Free energy of the lattice gas with at most three particles to a bond on the square lattice

The infinite square lattice has a site at each integer (x,y). Bonds join sites that differ by (1,0) or (0,1). Each site holds n = 0 to 3 particles, and cᵢⱼ is 1 if nᵢ + nⱼ > 3 and otherwise 0. The Boltzmann weight has a factor (1 − cᵢⱼ) for each bond and 2^nᵢ for each site. Z sums these weights on a box of N sites with free boundaries. Bound p = lim (ln Z)/N, which is −βf per site.

Bounds are rounded outwards (lower ones down, upper ones up). Gaps and percentages come from the printed numbers.

Label sublattices by x + y mod 2, and give the states 0, 1, 2, 3 independent probabilities (1/3, 2/3, 0, 0) on sublattice 0; (1/7, 2/7, 4/7, 0) on sublattice 1, which breaks no exclusion. By Gibbs–Bogoliubov, p is at least any state's entropy plus its mean log weight, here 0.7961 + (22/21) ln 2, so p ≥ 1.5222.

Order the sites by y, then x, and write the weight as a product of one factor W per site, which depends on that site and on a few earlier ones, its shield. Summing over the last site turns its W into a number R(shield), and so on backwards, so each site multiplies Z by between min R and max R. Moving a positive factor from some sites in one W to their translates in another leaves p unchanged, and can make R more even. Site 0 is the origin, and its shield is the first k of 1, 2, … = (−1,0), (0,−1), (1,−1), (2,−1), (3,−1), (−2,0), (4,−1). States that break an exclusion within the shield cannot occur, and are left out.

With nothing moved, only the sites that interact with site 0 matter.
W = (1 − c₀₁)(1 − c₀₂) · 2^n₀, so R(00) = 1 + 2 + 4 + 8 = 15, R(01) = R(10) = R(11) = 1 + 2 + 4 = 7, R(02) = R(12) = R(20) = R(21) = R(22) = 1 + 2 = 3, and otherwise R = 1.
Hence 1 ≤ e^p ≤ 15, and 0.000 ≤ p ≤ 2.709.

At k = 2, move factors from 1 to 0 and 2 to 0.
W = (1 − c₀₁)(1 − c₀₂) · 2^n₀ · (9/10)^(2n₀² − n₁² − n₂²), so R(00) = 5.543, R(01) = R(10) = 4.824, R(02) = R(20) = 3.993, R(03) = R(30) = 2.581, R(11) = 5.360, R(12) = R(21) = 4.437, R(13) = R(31) = 2.868, R(22) = 6.086, R(23) = R(32) = 3.934, R(33) = 6.662.
Hence, rounding outwards, 2.581 ≤ e^p ≤ 6.663, and 0.948 ≤ p ≤ 1.897.

At k = 3, move factors from 3 to 0; 1 to 0; 2 to 0 and 1,2 to 0,3.
With the exclusion already obeyed on 2–3, W = (1 − c₀₁)(1 − c₀₂) · 2^n₀ · (11/10)^(n₀ − n₃) · (9/11)^(−n₀n₃ + n₀² + n₁n₂ − n₁²) · (5/6)^(n₀² − n₂²) · (6/7)^(c₀₃ − c₁₂). The 40 sums run from R(312) = 3.857 to R(221) = 2.199 + 4.032 = 6.231.
Hence, rounding outwards, 3.856 ≤ e^p ≤ 6.232, and 1.349 ≤ p ≤ 1.830.

Next, arbitrary moved factors are optimized for each side separately, the lower one by a local search. The upper bound is then the Markov entropy decomposition, which replaces the entropy per site by that of a site given its shield. Gaps are relative to Δ ≈ 1.58, the midpoint of the best bounds.
k | shield states | p ≥ | p ≤ | gap/Δ | time
2 | 16 | 1.538 | 1.737 | 13% | 0.09 s
3 | 40 | 1.538 | 1.600 | 3.9% | 0.2 s
4 | 120 | 1.538 | 1.597 | 3.7% | 0.2 s
5 | 340 | 1.563 | 1.596 | 2.1% | 0.3 s
6 | 850 | 1.5777 | 1.5864 | 0.55% | 0.6 s
7 | 2,460 | 1.5785 | 1.5862 | 0.49% | 2 s

Adding (−2,0) at k = 6 divides the gap by 3.8, while adding (2,−1) at k = 4 removes 4.8% of it. The Bethe approximation, 1.5711, lies 0.47% of Δ below the best lower bound. At k = 5, the upper bound is 2.709 with nothing moved, 1.737 with one-site factors, 1.599 with pairs and 1.596 with triples, as with all factors.

The local distribution that attains the k = 7 upper bound has, uncertified, ⟨nᵢ⟩ = 1.002, against 1.048 in the product state. With the weight 2^(nᵢ) changed to w^(nᵢ), w = 20/11 gives p ≤ 1.4923 and w = 11/5 gives p ≤ 1.6832. As p is convex in ln w, with slope ⟨nᵢ⟩, chords to p ≥ 1.5785 prove 0.90 ≤ ⟨nᵢ⟩ ≤ 1.10, averaged over sites. For the entropy s = p − ⟨nᵢ⟩ ln(2) that means 0.81 ≤ s ≤ 0.97, out of ln 4 = 1.386.